Pair binding on a seven-site cluster with 11 bonds in the repulsive Hubbard model, over a range of U

The seven sites have one orbital each, and the 11 bonds are 1–2–3–4–5–6, 1–4, 1–6, 2–5, 2–7, 3–6 and 3–7. The Hamiltonian is H = −t Σ hᵢⱼ + U Σ nᵢ↑nᵢ↓, where hᵢⱼ = Σσ (c†ᵢσ cⱼσ + h.c.) hops along a bond. Here t = 1, so energies are in units of t.

E(N) is the lowest energy of this finite model with N electrons, and Δ = E(6) + E(4) − 2E(5) is negative when a pair binds. What is its sign throughout 1 ≤ U ≤ 4?

Lower bounds are rounded down, intervals where Δ's sign is proved are rounded inwards, and those that contain a change of sign outwards. Percentages come from the printed intervals.

The one-electron levels are −3.236, −1, 0 (three times), 1.236 and 3, so five free electrons leave an open shell, with one in the three orbitals at 0. Values on a grid prove nothing in between, but each E is a minimum of functions linear in U, and so is concave. It therefore lies above the chord through any two lower bounds, between their points, and below the straight line ⟨H(U)⟩ of any one trial state, whose slope is that state's number of doubly occupied sites. The lower bounds below come from verified Cholesky factorizations (the numbers of multiplets are 441 for N = 4, 735 for N = 5 and 1225 for N = 6; 3.3 s in all), and the lines from the lowest state at each point, rounded upwards.

U | E(4) ≥ | line above E(4) | E(5) ≥ | line above E(5) | E(6) ≥ | line above E(6)
1 | −7.9271 | −8.4029 + 0.4759U | −7.7227 | −8.3759 + 0.6533U | −7.5338 | −8.3479 + 0.8143U
1.25 | −7.8120 | −8.3685 + 0.4453U | −7.5648 | −8.327 + 0.6099U | −7.3367 | −8.2903 + 0.763U
1.5 | −7.7043 | −8.3295 + 0.4169U | −7.4175 | −8.2713 + 0.5693U | −7.1519 | −8.226 + 0.7162U
2 | −7.5089 | −8.241 + 0.3662U | −7.1515 | −8.1449 + 0.4968U | −6.8149 | −8.0828 + 0.634U
2.5 | −7.3370 | −8.1434 + 0.3227U | −6.9190 | −8.006 + 0.4349U | −6.5159 | −7.9261 + 0.5642U
2.8 | −7.2437 | −8.0824 + 0.2996U | −6.7935 | −7.9198 + 0.4023U | −6.3523 | −7.8281 + 0.5272U
3 | −7.1852 | −8.0413 + 0.2854U | −6.7151 | −7.8617 + 0.3823U | −6.2492 | −7.7617 + 0.5042U
3.2 | −7.1295 | −7.9999 + 0.2721U | −6.6405 | −7.8035 + 0.3635U | −6.1505 | −7.6947 + 0.4826U
3.5 | −7.0507 | −7.9379 + 0.2536U | −6.5354 | −7.7164 + 0.3375U | −6.0103 | −7.5937 + 0.4525U
4 | −6.9310 | −7.8356 + 0.2262U | −6.3765 | −7.5732 + 0.2993U | −5.7956 | −7.425 + 0.4074U

The lines above E(5) from U = 3.5 and 4 meet at U ≈ 3.7487, at a height of −6.4512. The rival chord, under the mean of E(4) and E(6), is at −6.4473 there and clears both ends too, so Δ > 0 on that whole interval. Between U = 3 and 3.2, the chord under E(5) minus the line −7.9015 + 0.3948U above the mean of E(4) and E(6) goes from 0.0020 to −0.00236, which gives Δ < 0 from 3 up to 3.09. Between U = 3.5 and 3.2, the chord under the mean of E(4) and E(6) minus the line −7.7164 + 0.3375U above E(5) goes from 0.00465 to −0.0036, which gives Δ > 0 from 3.5 down to 3.331. The points were chosen one at a time, each near the middle of a stretch that was still open, skipping any where Δ is numerically near 0 at both ends. Using every interval's chords and the lines from its two ends, they decide this much:

point added | proved | share of the range left open
1 and 4 | Δ < 0 on (1, 1.03); Δ > 0 on (3.92, 4) | 96%
2 | Δ < 0 on (1, 1.1) and (1.86, 2.09); Δ > 0 on (3.88, 4) | 85%
3 | Δ < 0 on (1, 1.1), (1.86, 2.16) and (2.96, 3.03); Δ > 0 on (3.77, 4) | 77%
2.5 | Δ < 0 on (1, 1.1), (1.86, 2.69) and (2.85, 3.03); Δ > 0 on (3.77, 4) | 55%
1.5 | Δ < 0 on (1, 1.21), (1.27, 2.69) and (2.85, 3.03); Δ > 0 on (3.77, 4) | 32%
3.5 | Δ < 0 on (1, 1.21), (1.27, 2.69) and (2.85, 3.05); Δ > 0 on (3.38, 4) | 18%
3.2 | Δ < 0 on (1, 1.21), (1.27, 2.69) and (2.85, 3.09); Δ > 0 on (3.19, 4) | 11%
2.8 | Δ < 0 on (1, 1.21) and (1.27, 3.09); Δ > 0 on (3.19, 4) | 5.3%
1.25 | Δ < 0 on (1, 3.09); Δ > 0 on (3.19, 4) | 3.3%

Δ changes sign somewhere in 3.09 ≤ U ≤ 3.19. Repulsion alone thus binds a pair here: at U = 1.5, two copies of the cluster gain at least 0.0208 (in units of t) by holding 4 and 6 electrons instead of 5 each.